Seven quantum particles joined as a tree with four leaves: bounds from springs

Seven distinguishable particles of mass 1 move in the one-dimensional continuum at zero total momentum. They are bonded along 12, 23, 24, 25, 47, 56, and H = Σpᵢ²/2mᵢ + Σ_bonds v(r), with ħ = 1. Bound the ground-state energy E for v = ln r and v = r.

Bounds are rounded outwards (lower ones down, upper ones up), and the constants in their formulas in the safe direction. Percentages come from the printed numbers.

If the kinetic energy is at least Σap², with each p conjugate to its bond, then E is at least the sum of the lowest levels e(a) of ap² + v. The naive split divides each particle's 1/2m equally among its bonds. Any springs kr²/2 on the bonds give a split that wastes nothing: if their ground state has ⟨r²⟩ = (1/2)D on a bond, then a = kD²/2 and p = Σₗ⟨rₗ·r⟩pₗ/⟨r²⟩ (optimized Hall–Post). In the tables D, a and e are rounded down in turn, and sums count each bond of a row. For k = 1 the normal modes' z = ω² solve (z − 1)(z² − 3z + 1)(z³ − 8z² + 16z − 7) = 0, and are 0.382, 0.609, 1, 2.23, 2.62, 5.16, so Σω = ΣD ≈ 7.78.
bonds | naive a | D | a
12, 23 | 1/2 + 1/8 = 5/8 | 1.30426 | 0.85054
24, 25 | 1/8 + 1/4 = 3/8 | 1.23233 | 0.75931
47, 56 | 1/4 + 1/2 = 3/4 | 1.35393 | 0.91656

For v = ln r, scaling gives e(a) ≥ −0.529838 + (ln a)/2. The best springs obey k ∝ 1/D, solved by iteration (0.05 s) and rounded.
bond | naive e | e at k = 1 | tuned k | D | a | e
12 (×2) | −0.7649 | −0.6108 | 0.91 | 1.36412 | 0.84667 | −0.6131
24 (×2) | −1.0203 | −0.6676 | 1 | 1.24076 | 0.76974 | −0.6607
47 (×2) | −0.6737 | −0.5735 | 0.85 | 1.46230 | 0.90878 | −0.5777
Summing over bonds gives E ≥ −4.9178 (naive), −3.7038 (k = 1) and −3.7030 (tuned k). Parabolas α + 2.59 kr²/2 that touch v lie above it, so envelope theory gives Σα + (1/2)Σω ≤ −5.5981 + 3.7251 × √2.59, and E ≤ 0.3969. A Gaussian with variances sD has ⟨H⟩ ≤ 0.93127/s + 3 ln s − 2.9048, so E ≤ −3.4142 at s = 0.31. Write it as exp(−ρ²/4s). Any function of this hyperradius ρ sees at most −0.62085∇² + 6 ln ρ − 7.7525 in 6 dimensions, the operator that reproduces those terms, so E ≤ −3.4915. On a tree, a product of two-body ground states has no cross terms, so E ≤ 6 e(1) ≤ −3.1790, as e(1) ≤ −0.529837.
Thus −3.7030 ≤ E ≤ −3.4915. Relative to ⟨T⟩ = 3, the three splits fall short by 48%, 7.1% and 7.1%, and the envelope misses by 130%. Tuning the springs closes under 1% of the gap left at k = 1.

For v = r, scaling gives e(a) ≥ 1.01879 a^(1/3). The best springs obey k ∝ 1/√D, solved by iteration (0.06 s) and rounded.
bond | naive e | e at k = 1 | tuned k | D | a | e
12 (×2) | 0.8710 | 0.965271 | 0.97 | 1.32332 | 0.84932 | 0.964809
24 (×2) | 0.7346 | 0.929446 | 1 | 1.23539 | 0.76309 | 0.930986
47 (×2) | 0.9256 | 0.989627 | 0.94 | 1.39424 | 0.91363 | 0.988571
Summing over bonds gives E ≥ 5.0624 (naive), 5.768688 (k = 1) and 5.768732 (tuned k). Parabolas α + 1.38 kr²/2 that touch v lie above it, so envelope theory gives Σα + (1/2)Σω ≤ 2.2426 + 3.8297 × √1.38, and E ≤ 6.7415. A Gaussian with variances sD has ⟨H⟩ ≤ 0.95741/s + 5.4937 √s, so E ≤ 5.7994 at s = 0.495. Functions of its hyperradius see at most −0.63828∇² + 2.3378 ρ in 6 dimensions, so E ≤ 5.7897. On a tree, a product of two-body ground states has no cross terms, so E ≤ 6 e(1) ≤ 6.1128, as e(1) ≤ 1.0188.
Thus 5.768732 ≤ E ≤ 5.7897. Relative to the best upper bound, the three splits fall short by 13%, 0.36% and 0.36%, and the envelope misses by 16%. Tuning the springs closes under 1% of the gap left at k = 1.